Casimir bounds for Cu₆Ni₃ as a triangle of triangles

Sites 1, 3, 4, 6, 7, 9 are Cu²⁺ (s = 1/2); sites 2, 5, 8 are Ni²⁺ (s = 1). H = Σ J Sᵢ·Sⱼ over 12 bonds (model values, cm⁻¹):
J = 40 on 1–2, 2–3, 4–5, 5–6, 7–8, 8–9
J = 30 on 1–9, 3–4, 6–7
J = −10 on 1–3, 4–6, 7–9
Bound E₀, the lowest of its 1728 energies, by splitting H into solvable pieces.

Bounds are rounded outwards (lower ones down, upper ones up). Gaps, the slack and its shares come from the printed numbers.

If H is a sum of pieces, E₀ is at least the sum of their lowest eigenvalues. S(A) sums the spins on the sites A, so S(A)² = Σ s(s+1) + 2Σ Sᵢ·Sⱼ. Two such spins of sizes a and b, coupled to c (written a ⊗ b → c), have S(A)·S(B) = [c(c+1) − a(a+1) − b(b+1)]/2. Images are under the 6 symmetries generated by (1 3)(4 9)(5 8)(6 7) and (1 4 7)(2 5 8)(3 6 9).

Minimizing each bond, E₀ ≥ −6×40×(1/2)×(1 + 1) − 3×10×(1/2)×(1/2) − 3×30×(1/2)×(1/2 + 1) = −315. That would need S₁·S(2,9) = −1 − 0.75 = −1.75, below its minimum −1.25.

A star is a site with some of its neighbours. A linear program shares the couplings among stars:
  15 S₁·S(2,9) ≥ −15×(1/2)×(3/2 + 1) = −18.75; likewise S₃·S(2,4), S₄·S(3,5), S₆·S(5,7), S₇·S(6,8) and S₉·S(1,8)
  25 S₂·S(1,3) ≥ −25×1×(1 + 1) = −50; likewise S₅·S(4,6) and S₈·S(7,9)
  −10 S₁·S₃ ≥ −10×(1/2)×(1/2) = −2.5; likewise S₄·S₆ and S₇·S₉
Pairs in several pieces get their full J: 25 + 15 = 40 on 1–2; 2×15 = 30 on 1–9 (and pairs equivalent by symmetry). So E₀ ≥ −6×18.75 − 3×50 − 3×2.5 = −270. Triangles such as S(1,2,3)² gain nothing.

S(A)², S(B)² and S(A)·S(B) commute, so mixed pieces are solvable too, bonded or not:
  −1.9 S(1,2,3)·S(4,5,6,8,9) + 2.2 S(1,2,3)² + 0.15 S(4,5,6,8,9)² is least at 1 ⊗ 7/2 → 9/2: −1.9×3.5 + 2.2×2 + 0.15×15.75 = 0.1125 [6 images]
  1.4 S(1,6,8)·S(2,3,4,5) + 2.1 S(2,3,4,5)² is least at 2 ⊗ 1 → 1: 1.4×(−3) + 2.1×2 = 0 [3 images]
  3.2 S₁·S(2,4,7) + 0.4 S(2,4,7)² is least at 1/2 ⊗ 2 → 3/2: 3.2×(−1.5) + 0.4×6 = −2.4 [6 images]
  −3.2 S₁·S(3,7,8) + 0.8 S(3,7,8)² is least at 1/2 ⊗ 1 → 3/2: −3.2×0.5 + 0.8×2 = 0 [6 images]
  16.7 S₁·S(2,9) + 2.75 S(2,9)² is least at 1/2 ⊗ 3/2 → 1: 16.7×(−1.25) + 2.75×3.75 = −10.5625 [6 images]
  3.2 S₁·S₂ ≥ −3.2×(1/2)×(1 + 1) = −3.2; likewise S₂·S₃, S₄·S₅, S₅·S₆, S₇·S₈ and S₈·S₉
  −15.8 S₁·S₃ ≥ −15.8×(1/2)×(1/2) = −3.95; likewise S₄·S₆ and S₇·S₉
  −0.1 S₁·S₅ ≥ −0.1×(1/2)×1 = −0.05; likewise S₂·S₆, S₂·S₇, S₃·S₈, S₄·S₈ and S₅·S₉
Pairs in several pieces get their full J: 16.7 + 2×4.4 + 4.2 + 2×3.2 + 1.6 + 1.4 + 3×0.3 = 40 on 1–2; 2×4.4 + 2×1.4 + 2×0.3 − 2×3.2 − 15.8 = −10 on 1–3; 2×3.2 + 1.4 + 0.8 + 0.3 − 3×1.9 − 3.2 = 0 on 1–4; 1.6 + 2×1.4 + 0.8 + 2×0.3 − 0.1 − 3×1.9 = 0 on 1–5; 2×1.6 + 2×0.3 − 2×1.9 = 0 on 1–6; 5.5 + 4.2 + 0.8 + 0.3 − 4×1.9 − 3.2 = 0 on 1–8; 2×16.7 + 4.2 − 4×1.9 = 30 on 1–9; 4.2 + 2×1.4 + 2×0.3 − 4×1.9 = 0 on 2–5 (and pairs equivalent by symmetry). Subtract the squares' s(s+1) terms, 72.6×0.75 + 51.3×2 = 157.05. So E₀ ≥ 6×0.1125 − 6×2.4 − 6×10.5625 − 6×3.2 − 3×3.95 − 6×0.05 − 157.05 = −265.5.

Any state's mean energy bounds E₀ from above. A collinear state with 2, 4, 6, 8 down frustrates 1–9 and gives −6×20 − 2×7.5 − 3×2.5 + 7.5 = −135. In a coupled state Sᵢ acts as gᵢS(A) (projection theorem), with g = 1 at first. Joining A to B adds the energy K times the product S(A)·S(B), where K = Σ J gᵢgⱼ over the bonds between them:
  Align S(1,3) to 1: g = 1/2, inner bonds −10×0.25 = −2.5.
  Align S(4,6) to 1: g = 1/2, inner bonds −10×0.25 = −2.5.
  Align S(7,9) to 1: g = 1/2, inner bonds −10×0.25 = −2.5.
  S(7,9) with S₈, 1 ⊗ 1 → 0: product (0 − 2 − 2)/2 = −2, K = 2×40×(1/2) = 40, energy −80.
  S(4,6) with S₅, 1 ⊗ 1 → 0: product (0 − 2 − 2)/2 = −2, K = 2×40×(1/2) = 40, energy −80.
  S(1,3) with S₂, 1 ⊗ 1 → 0: product (0 − 2 − 2)/2 = −2, K = 2×40×(1/2) = 40, energy −80.
So E₀ ≤ −3×2.5 − 3×80 = −247.5, with S = 0.

method | certified E₀ | relative gap to −252.84
12 bonds | ≥ −315.00 | 25%
+ 27 stars | ≥ −270.00 | 6.8%
+ 3 triangles | ≥ −270.00 | 6.8%
42 pieces as above | ≥ −265.50 | 5.0%
best mixed pieces found (0.1 s) | ≥ −265.27 | 4.9%
SDP, ⟨O†O⟩ ≥ 0 for O linear in the spins (8 moments, <0.1 s) | ≥ −362.68 | 43%
SDP, O quadratic (97 moments, <0.1 s) | ≥ −253.05 | 0.083%
collinear | ≤ −135.00 | 47%
coupled | ≤ −247.50 | 2.1%
diagonalization (blocks ≤ 105, <0.1 s) | −252.85 to −252.84 | 0

Uncertified ⟨Sᵢ·Sⱼ⟩, averaged over images, in the ground state (coupled state in brackets): −0.977 (−1.000) on 1–2, 0.242 (0.250) on 1–3, −0.124 (0.000) on 1–9. The last split's slack, −252.84 + 265.5 = 12.66, divides among its pieces by how far their means in that state (from unrounded correlations) exceed their minima:
piece | mean | minimum | share with images
16.7 S₁·S(2,9) + 2.75 S(2,9)² | −9.96 | −10.5625 | 29%
3.2 S₁·S(2,4,7) + 0.4 S(2,4,7)² | −1.90 | −2.4 | 24%
−1.9 S(1,2,3)·S(4,5,6,8,9) + 2.2 S(1,2,3)² + 0.15 S(4,5,6,8,9)² | 0.445 | 0.1125 | 16%
1.4 S(1,6,8)·S(2,3,4,5) + 2.1 S(2,3,4,5)² | 0.59 | 0 | 14%
−3.2 S₁·S(3,7,8) + 0.8 S(3,7,8)² | 0.21 | 0 | 10%
3.2 S₁·S₂ | −3.126 | −3.2 | 4%
−15.8 S₁·S₃ | −3.83 | −3.95 | 3%
−0.1 S₁·S₅ | −0.007 | −0.05 | 2%
Rounding makes the shares total 102%.

Diagonalization finds S = 0 for the ground state. It puts other total spins, led by 1, above −218.99, so at least 33.85 cm⁻¹ higher.